The saturation field of a spin-(1, ½, ½) Heisenberg strip with three sites, three squares and ten hexagons per cell

Each cell n ∈ ℤ has spins aₙ, bₙ and cₙ of lengths 1, ½ and ½ (ħ = 1), and

H = H₀ − h Sᶻ_total, with H₀ = Σₙ [aₙ·bₙ + aₙ·aₙ₊₁ + bₙ·bₙ₊₁ + bₙ·cₙ₊₁ + cₙ·cₙ₊₁ + cₙ·aₙ₊₂].

Bracket h_sat, the least h at which the polarized state is a ground state.

Upper bounds are rounded up.

The polarized state has ⟨H₀⟩ = 2 × 1/2 + 1 + 3 × 1/4 = 2.75 per cell. A magnon (one spin lowered by a step) of momentum k costs an eigenvalue of h + T, where the Hermitian matrix T has

T_aa = −3 + 2 cos k, T_bb = −2.5 + cos k, T_cc = −2.5 + cos k, T_ab = 0.5√2, T_ac = 0.5√2 e^(−2ik), T_bc = 0.5 e^(ik).

With u = cos k, det(h + T) = h³ + 4uh² − 8h² + 5u²h − 21uh + 20h + 4u³ − 13u² + 24.5u − 15.5. This is h(h − 2)² at k = 0 and (h − 3)(h² − 9h + 19) at k = π. Over all k, the largest root in h occurs at k = π. Below it a magnon lowers the energy, so h_sat ≥ h₁ = (9 + √5)/2 ≈ 5.61803.

For each spin let ν = s − Sᶻ and β = S⁺/√(2s). Then, summing the quadratic form over sites, H = const + β†(h + T)β + V, with

V = Σₙ [ν(aₙ)ν(bₙ) + ν(aₙ)ν(aₙ₊₁) + ν(bₙ)ν(bₙ₊₁) + ν(bₙ)ν(cₙ₊₁) + ν(cₙ)ν(cₙ₊₁) + ν(cₙ)ν(aₙ₊₂) + (h − 3) ν(aₙ)(ν(aₙ) − 1)/2].

Every part is nonnegative at h₁, so h_sat = h₁ exactly.

For comparison, H is the sum of the translates of

K = a₂·b₂ + a₂·a₃ + b₁·b₂ + b₁·c₂ + c₁·c₂ + c₁·a₃ − h[(1/2) (aᶻ₂ + aᶻ₃ + bᶻ₁ + bᶻ₂ + cᶻ₁ + cᶻ₂)],

whose polarized state lies below all its states with 1, 2, 3 and 4 magnons beyond h ≈ 5.814, 5.061, 4.367 and 3.633 respectively (no larger number needs more than the highest of these), so h_sat ≤ 5.814. Adding to K the best terms that cancel between translates gives 5.61804.

With coupling g on cₙ·aₙ₊₂, the cluster a₁…b₃ confirms each h₁ as h_sat to 0.00001:

g | h₁ | reached at
−1 | 4.5321 | k = π
0.25 | 5.0303 | k = π
0.5 | 5.1983 | k = π
1.5 | 6.1380 | k = π
2 | 5 + √3 ≈ 6.7321 | k = π
3 | 8.0489 | k = π